A bulk donor with uniaxial chiral spin–orbit coupling, in a Zeeman field

In effective atomic units, H = ½p² + 0.2(σ_xp_x + σ_yp_y) + ½σ_zp_z − 0.2σ_z − 1/r, with Pauli matrices σ. Enclose E, the lowest level with J_z = L_z + σ_z/2 = 1/2, in the 3D continuum.

Bounds are rounded outwards (lower ones down, upper ones up), and each ε up to which W ≥ 0 is proved is rounded down. Gaps and percentages come from the printed numbers.

Without the attraction, H₀ has the lowest band ½p² − √((0.2p_x)² + (0.2p_y)² + (½p_z − 0.2)²). At its minimum the spin lies along the field, and the energy is E₀ = −0.5²/2 − 0.2 = −0.325.

Absorbing the coupling into a matrix gauge field costs at most (0.04 + 0.04 + 0.25)/2, so the diamagnetic inequality gives E ≥ −0.5 − 0.165 − 0.2 = −0.865. Giving 0.33p² to the attraction puts its lowest level in this sector, n = 1, at −0.5/0.66. Then the band of H₀ − 0.33p² starts at −0.5²/0.68 − 0.2 = −193/340. Together, E ≥ −1.3253. From above, the trial function e^(−λr) with nℓ, m, spin = 1s, 0, ↑ has ⟨H⟩ = 0.5λ² − λ − 0.2, and λ = 1 gives E ≤ −0.7.

To prove E ≥ ε, show that H − ε has no negative eigenvalue. For a share t of the kinetic energy, write H − ε = [t(p² + λ²)/2 − 1/r] + W. The bracket is diagonal in the Sturmians, which are Coulomb functions with the common exponent λ and ⟨1/r⟩ = 1, here times i^ℓ. Its entries are tλn − 1, with n = radial nodes + ℓ + 1, so only the first few are negative. If W ≥ 0, then W ≥ WP(PWP)⁻¹PW for any projector P (Aronszajn), and with P on a few Sturmians that leaves a finite matrix. For one function φ, with w = ⟨s, Wφ⟩ on each Sturmian s, the determinant changes sign, so that one negative eigenvalue is lifted, if ⟨φ, Wφ⟩ + Σw²/(tλn − 1) < 0. Sturmians left out of a table have w = 0.

Take t = 0.59, λ = 1.2 and ε = −0.96. Then the band of H₀ − 0.295p² starts at −0.5²/0.82 − 0.2 = −207/410. That is at least ε + tλ²/2 = −0.5352, so W ≥ 0. For the single Sturmian φ with nℓ, m, spin = 1s, 0, ↑,
  Wφ = [0.492/r + 0.24 + 0.2(σ_xp_x + σ_yp_y) + ½σ_zp_z − 0.2σ_z]φ.
The table has each operator's element between s and φ at λ = 1. By scaling, w is their sum with the weights 0.24/1.2 = 0.2, 0.2, 0.5 and −0.2/1.2 ≈ −0.16667, plus 0.492 for s = φ.
s (nℓ, m, spin) | overlap | σ_xp_x + σ_yp_y | σ_zp_z | σ_z | w | tλn − 1 | w²/(tλn − 1)
1s, 0, ↑ | 1 | 0 | 0 | 1 | 0.5253 | −0.292 | −0.9450
2s, 0, ↑ | −√2/2 | 0 | 0 | −√2/2 | −0.02357 | 0.416 | 0.0013
2p, 1, ↓ | 0 | −1 | 0 | 0 | −0.2000 | 0.416 | 0.09615
2p, 0, ↑ | 0 | 0 | √2/2 | 0 | 0.3536 | 0.416 | 0.3006
The last column and ⟨φ, Wφ⟩ = 0.5253 add up to −0.022 < 0. That lifts the bracket's only negative entry, so E ≥ −0.96.

A mixture φ = Σ c·s does better, at t = 0.57, λ = 1.1 and ε = −0.85. Then the band of H₀ − 0.285p² starts at −0.5²/0.86 − 0.2 = −211/430. That covers ε + tλ²/2 = −0.50515. With ⟨X⟩ for ⟨s, Xφ⟩ at λ = 1.1,
  w = ⟨s, Wφ⟩ = 0.473·n·c + 0.245⟨1⟩ + 0.2⟨σ_xp_x + σ_yp_y⟩ + 0.5⟨σ_zp_z⟩ − 0.2⟨σ_z⟩.
s (nℓ, m, spin) | c | ⟨1⟩ | ⟨σ_xp_x + σ_yp_y⟩ | ⟨σ_zp_z⟩ | ⟨σ_z⟩ | w | tλn − 1 | w²/(tλn − 1)
1s, 0, ↑ | 20 | 18.18 | −2.000 | −4.243 | 18.18 | 7.757 | −0.373 | −161.3
2s, 0, ↑ | 0 | −11.743 | 0 | 0 | −11.743 | −0.5284 | 0.254 | 1.1
2p, 1, ↓ | 2 | 3.636 | −19.76 | 0 | −3.636 | −0.4420 | 0.254 | 0.77
2p, 0, ↑ | −6 | −10.909 | 0 | 15.705 | −10.909 | 1.686 | 0.254 | 11.19
3s, 0, ↑ | −1 | −2.7273 | 1.1547 | 2.4495 | −2.7273 | −0.08604 | 0.881 | 0.0084
3p, 1, ↓ | 0 | −1.818 | 0 | 0 | 1.818 | −0.8090 | 0.881 | 0.74
3p, 0, ↑ | 0 | 5.455 | 0 | 0 | 5.455 | 0.2455 | 0.881 | 0.068
3d, 1, ↓ | 0 | 0 | 8.485 | −2.000 | 0 | 0.6970 | 0.881 | 0.55
3d, 0, ↑ | 1 | 2.727 | 1.633 | −6.928 | 2.727 | −1.596 | 0.881 | 2.891
4s, 0, ↑ | 0 | 1.5746 | 0 | 0 | 1.5746 | 0.07086 | 1.508 | 0.0033
4p, 1, ↓ | 0 | 0 | 1.568 | 0 | 0 | 0.3136 | 1.508 | 0.065
4p, 0, ↑ | 0 | 0 | 0 | −1.656 | 0 | −0.8280 | 1.508 | 0.45
4d, 0, ↑ | 0 | −1.1134 | 0 | 0 | −1.1134 | −0.05010 | 1.508 | 0.0017
4f, 1, ↓ | 0 | 0 | −1.897 | 0 | 0 | −0.3794 | 1.508 | 0.095
4f, 0, ↑ | 0 | 0 | 0 | 1.643 | 0 | 0.8215 | 1.508 | 0.45
Here Σ cw = 142.6 and the last column sums to −142.9. Their total is negative, so E ≥ −0.85.

Now P takes all Sturmians with n ≤ N. The upper bound is Rayleigh–Ritz's in the same shells, with its own λ, and both are checked in interval arithmetic.
N | functions | λ | t | lower | upper | gap/binding | seconds, given λ
1 | 1 | 1.2 | 0.59 | −0.95 | −0.70 | 0.48 | 0.009
2 | 4 | 1.2 | 0.53 | −0.8514 | −0.828 | 0.045 | 0.009
3 | 9 | 1.2 | 0.52 | −0.84317 | −0.8409 | 0.0044 | 0.009
5 | 25 | 1.2 | 0.52 | −0.8423956 | −0.8423823 | 2.6e-5 | 0.01
7 | 49 | 1.2 | 0.52 | −0.842391759 | −0.842391696 | 1.2e-7 | 0.01
The binding energy obeys 0.517391696 ≤ E₀ − E ≤ 0.517391759, and relative gaps use its lower end. The earlier lower bounds fall short of the best upper one by 4.4% (diamagnetic inequality), 93% (shared kinetic energy), 23% (one-function projection) and 1.5% (mixture).

Perturbation theory from −1/2 adds −0.2 at first order, and −0.165 (ℓ = 1) at second order. Its total, −0.8650, is below the best lower bound by 4.4% of the binding energy.

Keeping only the lowest angular momenta, at N = 5 and the same λ, with t searched afresh:
max ℓ | its weight in ψ at N = 7 (uncertified) | lower | upper
0 | 0.8020 | −0.95 | −0.69
1 | 0.1812 | −0.8497 | −0.830
2 | 0.0155 | −0.84298 | −0.8413
3 | 0.0012 | −0.842427 | −0.842316

At N = 5 and λ = 1.2, a small t leaves more Sturmians with tλn < 1, and a large t makes W ≥ 0 fail sooner:
t | 1/(tλ) | W ≥ 0 is proved up to ε = | lower
0.05 | 16.7 | −0.3676 | none found
0.1 | 8.33 | −0.4109 | none found
0.3 | 2.78 | −0.5946 | −0.842419
0.52 | 1.60 | −0.8349 | −0.8423956
0.76 | 1.10 | −1.2681 | −1.269

The best Ritz function's moments (uncertified), with the first trial's in brackets, are ⟨1/r⟩ ≈ 1.02 (1.00), ⟨r⟩ ≈ 1.46 (1.50), ⟨σ_xp_x + σ_yp_y⟩ ≈ −0.176 (0), ⟨σ_zp_z⟩ ≈ −0.482 (0) and ⟨σ_z⟩ ≈ 0.972 (1.00).

Other levels, bounded the same way:
sector | level | lower | upper | level − E ≥ | ≤
J_z = −1/2 | 1 | −0.50383 | −0.50382 | 0.33856 | 0.33858
J_z = 3/2 | 1 | −0.45867 | −0.45866 | 0.38372 | 0.38374
J_z = −3/2 | 1 | −0.38576 | −0.38575 | 0.45663 | 0.45665

Varying the Zeeman field:
Zeeman field | E₀ | binding at least | at most
0 | −0.125 | 0.52613 | 0.52615
0.1 | −0.225 | 0.52075 | 0.52077
0.2 | −0.325 | 0.51739 | 0.51740
0.4 | −0.525 | 0.51328 | 0.51330
0.8 | −0.925 | 0.50917 | 0.50919